Building the Kantorovich potential of three electrons on 8 sites of a diamond lattice

A finite lattice model has three electrons, at most one per site. With coordinates in units of 1/√3, the sites are A (5,0,0), B (4,1,1), C (3,0,2), D (1,2,2), E (2,1,3), F (0,3,3), G (1,0,4), H (0,1,5). The Coulomb pair energy 60/r is rounded to w = 60, 37, 31, 24, 21, 18, 16, 15 at squared distances r² = 1, 8/3, 11/3, 19/3, 8, 32/3, 43/3, 17. The mean occupations are ρ = A 0.25, B 0.45, C 0.95, D 0.25, E 0.45, F 0.2, G 0.25, H 0.2. A plan is a mixture of configurations (lists of occupied sites) with these means, and V is the least mean repulsion of any plan. No quantum state with these occupations has less.

The pair energies are
   B  C  D  E  F  G  H
A 60 37 21 24 16 18 15
B    60 31 37 21 24 18
C       37 60 24 37 24
D          60 60 37 31
E             37 60 37
F                31 37
G                   60

Given any potential u on the sites, call a configuration's repulsion minus its sum of u its net energy. If c is the lowest of the 56 net energies, averaging gives V ≥ c + Σ u_i ρ_i. Start from the potential of ρ less the one unit of charge nearest the site (its own first), rounded: u = A 51, B 77, C 88, D 66, E 91, F 48, G 62, H 46. The lowest is BEH, with c = 92 − 77 − 91 − 46 = −122, so V ≥ −122 + 222.75 = 100.75.

If every lowest configuration has at most k electrons in a set S, but ρ(S) > k, raising u on S by δ gains δ(ρ(S) − k), until a fuller configuration ties. Each step scans many sets for an S with a large gain. It lists the configurations that are lowest, then one that ties with them soonest and its present net energy.
1. S = C has ρ = 0.95 but gets none from BEH. ACD has 1 there, at 95 − 51 − 88 − 66 = −110, so δ = 12. Now u = (51, 77, 100, 66, 91, 48, 62, 46), c = −122, V ≥ 112.15.
2. S = BCDEG has ρ = 2.35 but gets at most 2 from ACD, ACF, BEH. BCG has 3 there, at 121 − 77 − 100 − 62 = −118, so δ = 4. Now u = (51, 81, 104, 70, 95, 48, 66, 46), c = −130, V ≥ 113.55.
3. S = CEF has ρ = 1.6 but gets 1 from ACD, BCG, BEH. ACE has 2 there, at 121 − 51 − 104 − 95 = −129, so δ = 1. Now u = (51, 81, 105, 70, 96, 49, 66, 46), c = −131, V ≥ 114.15.
4. S = CFH has ρ = 1.35 but gets 1 from ACD, ACE, BCG, BEF, BEH. BCF has 2 there, at 105 − 81 − 105 − 49 = −130, so δ = 1. Now u = (51, 81, 106, 70, 96, 50, 66, 47), c = −132, V ≥ 114.5.
5. S = BCDE has ρ = 2.1 but gets 2 from ACD, ACE, BCF, BCG, BCH, BEF, BEH. BCD has 3 there, at 128 − 81 − 106 − 70 = −129, so δ = 3. Now u = (51, 84, 109, 73, 99, 50, 66, 47), c = −138, V ≥ 114.8.
6. S = CDEFGH has ρ = 2.3 but gets 2 from ACD, ACE, BCD, BCF, BCG, BCH, BEF, BEH. CDG has 3 there, at 111 − 109 − 73 − 66 = −137, so δ = 1. Now u = (51, 84, 110, 74, 100, 51, 67, 48), c = −140, V ≥ 115.1.

The lowest configurations can now be mixed into ρ, and such a plan attains the bound:
probability | configuration | repulsion | sum of u
0.25 | ACE | 37 + 24 + 60 = 121 | 261
0.2 | BCH | 60 + 18 + 24 = 102 | 242
0.15 | CDG | 37 + 37 + 37 = 111 | 251
0.15 | CEF | 60 + 24 + 37 = 121 | 261
0.1 | BCD | 60 + 31 + 37 = 128 | 268
0.1 | BCG | 60 + 24 + 37 = 121 | 261
0.05 | BEF | 37 + 21 + 37 = 95 | 235
Hence V = 0.25·121 + 0.2·102 + 0.15·111 + 0.15·121 + 0.1·128 + 0.1·121 + 0.05·95 = 115.1, which is 35.36 below the mean field, Σ_{i<j} w_ij ρ_i ρ_j ≈ 150.46. Relative to that 35.36, the gap was 41% initially, 8.3% after step 1, 2.7% after step 3 and 0.85% after step 5.

Since c doesn't depend on ρ, the same u is a tangent bound for every other density:
charge moved | tangent bound | exact | an optimal plan
0.15 from C to B | 115.1 − 0.15·26 = 111.2 | 111.2 | 0.25 ACE + 0.2 BCH + 0.2 BEF + 0.15 CDG + 0.1 BCD + 0.1 BCG
0.15 from H to F | 115.1 + 0.15·3 = 115.55 | 115.55 | 0.25 ACE + 0.15 BCF + 0.15 CDG + 0.15 CEF + 0.1 BCD + 0.1 BCG + 0.05 BCH + 0.05 BEF
0.2 from E to G | 115.1 − 0.2·33 = 108.5 | 108.9 | 0.25 CDG + 0.2 ACE + 0.2 BCH + 0.1 BCF + 0.1 BCG + 0.05 ACG + 0.05 BEF + 0.05 CFG
0.25 from G to H | 115.1 − 0.25·19 = 110.35 | 110.35 | 0.3 BCH + 0.25 ACE + 0.15 CDH + 0.15 CEF + 0.1 BCD + 0.05 BEF